Sum-rule bounds on the frontier π polarizability of the 1,4-naphthoquinone radical anion

The 1,4-naphthoquinone radical anion, C₁₀H₆O₂⁻, has the SMILES O=C1C=CC(=O)c2ccccc12 when neutral, whose order numbers its heavy atoms. It is held planar, with these (y, z) in Å and their images under y → −y: O1 (2.75, 1.25), C2 (1.48, 1.24), C3 (0.69, 2.45), C7 (−0.71, −0.02), C8 (−1.40, −1.25), C9 (−0.71, −2.45). Hydrogens lie on the outer bisectors, with C–H = 1.09 Å. Ĥ is the Coulomb Hamiltonian of 7 of its 13 valence π electrons (76 electrons in all are frozen) in 8 orbitals: π₄² π₅² π₆² π₇¹ of Hartree–Fock (ROHF) in 6-31G, and the lowest 4 of the 5 virtual π combinations closest to the STO-3G space. Its rounded integrals define a finite-basis problem, not the continuum one. Energies are in Eh, with totals counted from E(ROHF) = −531.712 Eh. The spin-averaged Fock levels are π₄ −0.213, π₅ −0.206 (31% each on C11 and C8), π₆ −0.197 (22% each on C12 and C7), π₇ 0.066 (17% each on O1 and O6), π₈ 0.336 (27% each on C11 and C8), π₉ 0.354 (19% each on C12 and C7), π₁₀ 0.454 (24% each on C2 and C5) and π₁₁ 0.518 (16% each on C3 and C4). Percentages are uncertified weights of orbitals on atoms and, below, of vectors in excitations i → a of the ROHF determinant (only the largest are listed).

ψ is the lowest of 1176 ²A₂ states (in C₂v). An excited state n, at ω above it, has strength s = |⟨n|Y|ψ⟩|², where Y sums the electrons' coordinates. Bound α_yy = 2Σs/ω, and likewise α_zz, in atomic units, from the sums m_k = Σsωᵏ, which are expectation values in ψ, and a sharp floor under ω. Bounds are rounded outwards. Widths are taken from the printed bounds; other table entries, intermediate steps and diagnostics use unrounded values.

Y takes ψ into 1176 excited ²B₁ states, as 34% π₄ → π₇, 16% π₆ → π₉ and 14% π₇ → π₁₀. The lowest (63% π₄ → π₇) has ω ≥ Δ = 0.142. Both ψ and Δ come from an untimed diagonalization, and are then verified. The sums are m₀ = 12.1137, m₁ = 4.08362, m₂ = 1.60069 and m₃ = 0.714612. Putting every ω at Δ gives Unsöld's α_yy ≤ 2m₀/Δ = 24.227/0.142 ≈ 171. The mean is a₁ = m₁/m₀ = 0.33711, so by convexity α_yy ≥ 24.227/0.33711 ≈ 71.8. With the variance b₁² = m₂/m₀ − a₁² ≈ 0.01850, the worst case is a 2×2 matrix with elements a₁, b₁ and a* that has one level at Δ. That needs a* = 0.142 + 0.01850/(0.33711 − 0.142) ≈ 0.2368, so α_yy ≤ 24.227/(0.33711 − 0.01850/0.2368) ≈ 93.6. From m₃ the true element is a₂ ≈ 0.4439, and 24.227/(0.33711 − 0.01850/0.4439) ≈ 82.0 is a lower bound again. In general the sums through m_2k fix k Lanczos steps, and α_yy = 2m₀/(a₁ − b₁²/(a₂ − b₂²/…)). As the derivatives of 1/ω alternate in sign, this is too low when cut off after a_k (Gauss), and too high when closed by the a* that puts a pole at Δ (Radau):
k | a_k | b_k | a* | α_yy ≥ | ≤ | width/middle
1 | 0.3371 | 0.1360 | 0.2368 | 71.8 | 93.6 | 26%
2 | 0.4439 | 0.2505 | 0.4448 | 82.0 | 87.8 | 6.8%
3 | 0.8256 | 0.3316 | 0.4309 | 84.4 | 86.0 | 1.9%
4 | 1.024 | 0.4981 | 0.5606 | 84.93 | 85.45 | 0.61%
5 | 1.095 | 0.5684 | 0.7467 | 85.10 | 85.31 | 0.25%
6 | 1.326 | 0.6443 | 0.8590 | 85.181 | 85.263 | 0.096%
7 | 1.548 | 0.6949 | 0.8429 | 85.211 | 85.245 | 0.040%
8 | 1.568 | 0.7520 | 0.9215 | 85.223 | 85.238 | 0.018%

The 8 steps take 12 ms. At k = 2, Gauss puts the rounded strengths 8.27 at 0.244 and 3.84 at 0.537, and Radau 2.71 at 0.142, 8.62 at 0.364 and 0.78 at 0.720. The uncertified spectrum's main lines are 2.85 at 0.190 (47% π₇ → π₈), 1.95 at 0.261 (40% π₇ → π₁₀) and 2.18 at 0.456 (40% π₅ → π₁₀). Radau's pole at Δ gives 44% of its bound, but the real level only 10% of α_yy. The upper side has 44% of the unrounded slack. The oscillator strengths sum to 2m₁ = 8.17, against 7 active electrons.

Z takes ψ into 1175 excited ²A₂ states, as 37% π₆ → π₈, 24% π₇ → π₉ and 22% π₅ → π₉. The lowest (48% π₅ → π₇) has ω ≥ Δ = 0.200. Here m₀ = 9.429, so α_zz ≤ 18.86/0.200 ≈ 94.3, and then:
k | a_k | b_k | a* | α_zz ≥ | ≤ | width/middle
1 | 0.3618 | 0.1099 | 0.2746 | 52.1 | 59.4 | 13%
2 | 0.5532 | 0.3212 | 0.5702 | 55.4 | 57.3 | 3.4%
3 | 0.7566 | 0.3301 | 0.7847 | 56.65 | 57.06 | 0.72%
4 | 1.185 | 0.4349 | 0.6726 | 56.891 | 56.985 | 0.17%

By each table's last row, the difference α_yy − α_zz lies in [28.238, 28.347], and its sign is settled at k = 1. At a frequency ν < 0.142, 2/ω becomes 1/(ω − ν) + 1/(ω + ν). At k = 8, the ν² coefficient of α_yy lies in [1675, 1687], and α_yy(ν) in:
ν | k = 1 | k = 2 | k = 8
0.043 | [73.0, 99.6] | [84.2, 92.4] | [88.495, 88.539]
0.085 | [76.7, 126.3] | [91.6, 111.9] | [100.63, 101.03]
0.13 | [84.4, 386.2] | [109, 293] | [146, 170]